Ranking four arrangements of HeH₄⁴⁺ at R = 1 bohr

Two electrons (three for doublets and quartets) move in the continuum around fixed charges Z = 2, 1, 1, 1 and 1. In atomic units Ĥ is the sum of h = −∇²/2 − ΣZ/r for each electron and the Coulomb energies among the electrons and among the centres. With R = 1, the shapes are:
(a) He and H(1) are the poles of a trigonal bipyramid with every edge R, and H(2), H(3) and H(4) go round its equator (C3v)
(b) H(1), H(2), H(3) and H(4) go round a square, at a distance R from He at its centre (D4h, in the xy plane, with H(1) at (1.00, 0, 0))
(c) He, H(2), H(3) and H(4) form a regular tetrahedron, at a distance R from H(1) at its centre (C3v)
(d) H(1), H(2), H(3) and H(4) form a regular tetrahedron, at a distance R from He at its centre (Td)
How are their lowest singlets, triplets, doublets and quartets ordered?

Bounds are rounded outwards (lower ones down, upper ones up). Widths come from the printed bounds.

Each shape's own Coulomb energy, and certified bounds on its lowest one-electron levels, are:

shape | centres' energy | lower bounds on the levels of h
(a) | 6·1/1 + 3·2/1 + 2/1.633 ≈ 13.225 | 1a₁ −6.075, 2a₁ −4.189, 1e −3.426
(b) | 4·2/1 + 4·1/1.4142 + 2·1/2 ≈ 11.828 | 1a₁g −5.900, 1eu −3.573, 1a₂u −2.924
(c) | 3·1/1 + 2/1 + 3·1/1.633 + 3·2/1.633 ≈ 10.511 | 1a₁ −5.240, 2a₁ −3.822, 1e −3.144
(d) | 4·2/1 + 6·1/1.633 ≈ 11.674 | 1a₁ −5.884, 1t₂ −3.387, 2a₁ −2.687

The electrons' repulsion is positive, so filling those levels gives a lower bound, called bare. Bazley's bound restores part of the repulsion, by the Cauchy–Schwarz inequality 1/r₁₂ ≥ (Q r₁₂ Q)⁻¹ on a set Q of orbital pairs. Correlated Gaussians give the upper bound. If that lies below Bazley's bound ρ on the next level of the same symmetry (or a later one, if several are treated together), their residual, weighted by the inverse kinetic energy, gives a third lower bound (Temple and Lehmann). The lowest singlet has no node and so is totally symmetric, while for other spins the lower bounds are taken over every symmetry and Gaussians are tried in the likeliest. The leading configurations' weights are uncertified. Energies below include the centres' own, unrounded. Each enclosure's width is divided by the difference between the table's highest and lowest upper bounds, and braces group overlapping enclosures.

singlet | lowest found | bare | Bazley | best enclosure | width
(a) | ¹A₁ (1a₁)² 98% | 1.074 | 2.219 | [2.273881, 2.273941] | 0.0051%
(b) | ¹A₁g (1a₁g)² 97% | 0.028 | 1.256 | [1.3178003, 1.3178108] | 0.00090%
(c) | ¹A₁ (1a₁)² 97% | 0.031 | 1.046 | [1.101696, 1.101867] | 0.015%
(d) | ¹A₁ (1a₁)² 97% | −0.094 | 1.141 | [1.2006484, 1.2007208] | 0.0062%

So (c) < (d) < (b) < (a), with (c) the lowest of these by at least 0.0987814. Of 6 comparisons with the upper bounds, the bare bounds settle 0, Bazley's 6 and the best 6. Without the centres' energy the order is (a) < (b) < (d) < (c).

triplet | lowest found | bare | Bazley | best enclosure | width
(a) | ³A₁ 1a₁ 2a₁ 99% | 2.960 | 3.714 | [3.726020, 3.726323] | 0.019%
(b) | ³Eu 1a₁g 1eu 99% | 2.355 | 3.093 | [3.103192, 3.103334] | 0.0090%
(c) | ³A₁ 1a₁ 2a₁ 99% | 1.449 | 2.129 | [2.142665, 2.142898] | 0.015%
(d) | ³T₂ 1a₁ 1t₂ 99% | 2.403 | 3.136 | [3.147236, 3.147340] | 0.0066%

So (c) < (b) < (d) < (a), with (c) the lowest of these by at least 0.960294. Of 6 comparisons with the upper bounds, the bare bounds settle 3, Bazley's 6 and the best 6. Without the centres' energy the order is (a) < (b) < (d) < (c).

doublet | lowest found | bare | Bazley | best enclosure | width
(a) | ²A₁ | −3.115 | −0.326 | [−0.2531, −0.2292] | 2.5%
(b) | ²Eu | −3.545 | −0.805 | [−0.7678, −0.7191] | 5.1%
(c) | ²A₁ | −3.791 | −1.279 | [−1.2019, −1.1773] | 2.6%
(d) | ²T₂ | −3.481 | −0.762 | [−0.7200, −0.6781] | 4.4%

So (c) < {(b), (d)} < (a), with (c) the lowest of these by at least 0.4095. Of 6 comparisons with the upper bounds, the bare bounds settle 0, Bazley's 5 and the best 5. Without the centres' energy the order is (a) < (b) < (d) < (c).

quartet | lowest found | bare | Bazley | best enclosure | width
(a) | ⁴E | −0.466 | 1.692 | [1.6984, 1.7251] | 1.8%
(b) | ⁴A₂g | −1.218 | 0.864 | [0.87883, 0.88763] | 0.59%
(c) | ⁴E | −1.695 | 0.197 | [0.2159, 0.2380] | 1.5%
(d) | ⁴T₁ | −0.984 | 1.061 | [1.0700, 1.0876] | 1.2%

So (c) < (b) < (d) < (a), with (c) the lowest of these by at least 0.64083. Of 6 comparisons with the upper bounds, the bare bounds settle 0, Bazley's 6 and the best 6. Without the centres' energy the order is (a) < (b) < (d) < (c).